Ground-state bootstrap of a soft mode with two components

On the whole of ℝ², with ħ = 1, H = ½(p_x² + p_y²) + V and
  V = −0.5(x² + y²) + 0.5(x² + y²)² − x²y² − 0.25(x³ − 3xy²).
Bound the ground energy E₀ on both sides.

Bounds, including derived ones, are rounded outwards (lower ones down, upper ones up). Widths and growth factors come from the printed numbers, and keep two significant digits.

Expanded, V = 0.5x⁴ + 0.5y⁴ − 0.25x³ + 0.75xy² − 0.5x² − 0.5y². The ground state is invariant under y → −y. The partial derivatives of V are
  V_x = 2x³ − 0.75x² + 0.75y² − x
  V_y = 2y³ + 1.5xy − y
Stationarity, ⟨[H, O]⟩ = 0, gives
  O = xp_x: ⟨p_x²⟩ = 2⟨x⁴⟩ − 0.75⟨x³⟩ + 0.75⟨xy²⟩ − ⟨x²⟩
  O = yp_y: ⟨p_y²⟩ = 2⟨y⁴⟩ + 1.5⟨xy²⟩ − ⟨y²⟩
  O = p_x: 2⟨x³⟩ − 0.75⟨x²⟩ + 0.75⟨y²⟩ − ⟨x⟩ = 0
So E₀ = ⟨ε⟩, with ε = 1.5x⁴ + 1.5y⁴ − 0.625x³ + 1.875xy² − x² − y².

Every state has ⟨O†O⟩ ≥ 0, and the ground state also has ⟨O†[H, O]⟩ ≥ 0, as O cannot lower its energy. For O = ∂_x + W, with a polynomial W, these are ⟨P⟩ ≥ 0 and ⟨N⟩ ≥ 0, where
  P = xV_x + W² − W_x, N = ½V_xx − 2WV_x + 0.5|∇W|², and likewise in the other variables.

From below:
  O = ∂_x − 0.4 + 0.7x − 0.4x² + 0.9y²: P₁ = 2.16x⁴ − 0.72x²y² + 0.81y⁴ − 1.31x³ + 2.01xy² − 0.19x² − 0.72y² + 0.24x − 0.54
  O = ∂_y + 0.7y + 0.1xy: P₂ = 0.01x²y² + 2y⁴ + 1.64xy² − 0.51y² − 0.1x − 0.7
  ε − 0.5P₁ − 0.5P₂ = 0.42x⁴ + 0.355x²y² + 0.095y⁴ + 0.03x³ + 0.05xy² − 0.905x² − 0.385y² − 0.07x + 0.62
This equals 0.08 + 0.043x²y² + vᵀGv, where the positive pivots of G's Gaussian elimination show that it is a sum of squares:
  v = (y², x², x, 1), G = [0.095, 0.156, 0.025, −0.1925; 0.156, 0.42, 0.015, −0.46; 0.025, 0.015, 0.015, −0.035; −0.1925, −0.46, −0.035, 0.54], pivots ≈ 0.095, 0.16, 0.0043, 0.011
Hence E₀ ≥ 0.08.

From above:
  O = ∂_x + 2.3x: N₃ = −9.2x⁴ + 3.45x³ − 3.45xy² + 7.6x² − 0.75x + 2.145
  O = ∂_y + 2.3y: N₄ = −9.2y⁴ − 6.9xy² + 7.6y² + 0.75x + 2.145
  −ε − 0.18N₃ − 0.18N₄ − 0.01V_x = 0.156x⁴ + 0.156y⁴ − 0.016x³ − 0.012xy² − 0.3605x² − 0.3755y² + 0.01x − 0.7722
This equals −1.26 + vᵀGv:
  v = (y², x², x, 1), G = [0.156, 0, −0.006, −0.18775; 0, 0.156, −0.008, −0.19; −0.006, −0.008, 0.0195, 0.005; −0.18775, −0.19, 0.005, 0.4878], pivots ≈ 0.16, 0.16, 0.019, 0.023
Hence E₀ ≤ 1.26.

Give weight 1 to x and y and weight 2 to each momentum. Both conditions, for all O up to a total weight, and stationarity, for products of two such O, form a semidefinite program in the moments. Its least and greatest ⟨H⟩ bound E₀, and its duals are checked exactly. The width between the bounds is relative to the zero-point energy, E₀ − min V ≈ 1.22.

constraints | free moments | lower | upper | width | seconds
⟨V⟩ with position moments only | 8 | −0.5943 | none | — | 0.02
weight 2, without ⟨O†[H, O]⟩ ≥ 0 | 7 | 0.14 | none | — | 0.02
weight 2 (8 operators) | 10 | 0.14 | 1.21 | 0.88 | 0.04
weight 3 (16 operators) | 20 | 0.612 | 0.78 | 0.14 | 0.06
weight 4 (30 operators) | 30 | 0.62965 | 0.6363 | 0.0055 | 0.2
weight 5 (50 operators) | 48 | 0.6298139 | 0.629841 | 2.2×10⁻⁵ | 0.7
weight 6 (80 operators) | 65 | 0.62981494 | 0.62981516 | 1.8×10⁻⁷ | 3

Trial states give E₀ ≤ 0.653 (Hartree product) and E₀ ≤ 0.62981497 (44 oscillator states a variable). The bootstrap's upper bound passes the first at weight 4.

With constraints left out at weight 5, each bound's distance from the opposite end of the best interval, [0.62981494, 0.62981497], grows by the factor in brackets:

restriction | lower | upper
no product of two momenta | 0.62965 (×150) | 0.6315 (×65)
no O above weight 2 mixes variables | 0.62929 (×490) | 0.643 (×510)
⟨O†[H, O]⟩ ≥ 0 only to weight 4, stationarity kept | 0.62965 (×150) | 0.6363 (×250)
no O of weight 5 acts on x | 0.629743 (×67) | 0.6328 (×110)
no O of weight 5 acts on y | 0.629731 (×78) | 0.6324 (×99)

The same constraints bound other means. The further columns are uncertified.

mean of | certified at weight 5 | a loose optimum at weight 2, without ⟨O†[H, O]⟩ ≥ 0 | Hartree product state
x | [−0.06055, −0.06048] | −0.0079 | −0.056
x² | [0.46735, 0.46739] | 0.77 | 0.45
y² | [0.48454, 0.48459] | 0.74 | 0.46
x²y² | [0.23660, 0.23665] | 0.56 | 0.21
x⁴ | [0.55335, 0.55340] | 0.60 | 0.52
p_x² | [0.59793, 0.59797] | 0.37 | 0.60

The covariance of x² and y² is in [0.01010, 0.01021], so they are correlated. O = y − 0.24xy − 0.01x²y − 0.08y³ has zero mean, ⟨O[H, O]⟩ ≤ 0.4331 and ⟨O²⟩ ≥ 0.4421, so E₁ − E₀ ≤ 0.980 (diagonalization gives 0.975). The variance of y is at least 0.484, so the dipole sum rule makes its polarizability at least 4 × 0.484² ≥ 0.937.